The ground-state spin of Mn₈ as a cubane with a dangling site on each vertex

All 8 sites are Mn²⁺ (s = 5/2). H = Σ J Sᵢ·Sⱼ over 10 bonds (model values, cm⁻¹):
J = 4 on 1–2, 1–3, 1–4, 2–3, 2–4, 3–4
J = 2 on 1–5, 2–6, 3–7, 4–8
Without diagonalizing, which total spin from 0 to 20 has the least energy E(S)? M is the total Sᶻ.

Bounds are rounded outwards (lower ones down, upper ones up) unless marked “about”. Differences and the percentage come from the printed bounds.

Lieb–Mattis fails on the loop 1–2–3–1, with its 3 antiferromagnetic bonds. A best collinear state turns 3, 4, 5, 6 down and frustrates 1–2, 3–4, for an energy −200 + 2×50 = −100 and |M| = 0.

S(A) sums the spins on the sites A, and a ⊗ b → c gives the sizes of two spins and of their sum. In a coupled state Sᵢ acts as gᵢS(A) (projection theorem), with g = 1 at first. Joining A to B adds the energy K times the product S(A)·S(B), where K = Σ J gᵢgⱼ over the bonds between them:
  Align S(1,8) to 5: g = 1/2.
  Align S(2,7) to 5: g = 1/2.
  Align S(3,6) to 5: g = 1/2.
  Align S(4,5) to 5: g = 1/2.
  S(1,8) with S(4,5), 5 ⊗ 5 → 0: product (0 − 30 − 30)/2 = −30, K = 4×(1/2)×(1/2) + 2×2×(1/2)×(1/2) = 2, energy −60.
  S(2,7) with S(3,6), 5 ⊗ 5 → 0: product (0 − 30 − 30)/2 = −30, K = 4×(1/2)×(1/2) + 2×2×(1/2)×(1/2) = 2, energy −60.
So min E ≤ −2×60 = −120, with S = 0. A matrix-product state certifies E(0) ≤ −123.26. Any sector with a lower bound above that is out.

Split H − 4M into solvable pieces, whose minima add up to a lower bound. M′ is a piece's own M:
  2 S₁·S₅ − 4M′ is least at 5/2 ⊗ 5/2 → 1: 2×(−7.75) − 4×1 = −19.5; likewise S₂·S₆, S₃·S₇ and S₄·S₈
  2 S(1,2,3,4)² is least at spin 0: 2×0 = 0
The pieces' fields total 4 on every site. Subtract the squares' s(s+1) terms, 70. The sum is −4×19.5 − 70 = −148, so at M = S, E(S) ≥ −148 + 4S. That reaches −123.26 at S ≈ 6.19, and excludes S ≥ 7.

A moment bound minimizes ⟨H⟩ requiring only ⟨O†O⟩ ≥ 0 for spin polynomials O of a given degree (at degree 3, scalars and vectors on connected sites), and that S² acts as S(S+1) in the moments used. Optimality adds two facts about a sector's lowest state: ⟨[H, Sᵢ·Sⱼ×Sₖ]⟩ = 0, and ⟨[O, [H, O]]⟩ ≥ 0 for O = Σ c Sᵢ·Sⱼ. Certified bounds on E(S) (costs are for S = 0), with a dash where one wasn't run:
S | multiplets | degree 1 (4 moments, <0.1 s) ≥ | degree 2 (36, <0.1 s) ≥ | + optimality (36, <0.1 s) ≥ | + degree 3 (94, 0.2 s) ≥ | trial ≤
0 | 2666 | −140.01 | −125.05 | −124.87 | −123.62 | −123.26
1 | 7700 | −139.50 | −124.58 | −124.43 | −123.21 | −122.07
2 | 11,900 | −138.49 | −123.63 | −123.48 | −122.25 | –
3 | 14,875 | −136.94 | −122.14 | – | – | –
4 | 16,429 | −134.82 | −120.03 | – | – | –
5 | 16,576 | −132.07 | −117.23 | – | – | –
6 | 15,520 | −128.62 | −113.59 | – | – | –
The spins not listed are already excluded.

Degree 1 removes none; degree 2 removes S = 3 to 6; optimality removes none; degree 3 removes S = 1 and 2. E(0) is enclosed to 0.36 cm⁻¹ (0.29% of 123.26). So the ground state has S = 0, as the collinear state suggests. The lowest level of another spin lies between −123.21 + 123.26 = 0.05 and −122.07 + 123.62 = 1.55 cm⁻¹ higher. In H − hM, no higher spin crosses before h = 0.05 cm⁻¹, about 0.054 T at g = 2 (0.9337 cm⁻¹ per tesla).

Uncertified, symmetrized ⟨Sᵢ·Sⱼ⟩ at S = 0 in the last relaxation (trial state in brackets), for one bond of each symmetry class: −2.57 (−2.55) on 1–2, −7.75 (−7.75) on 1–5.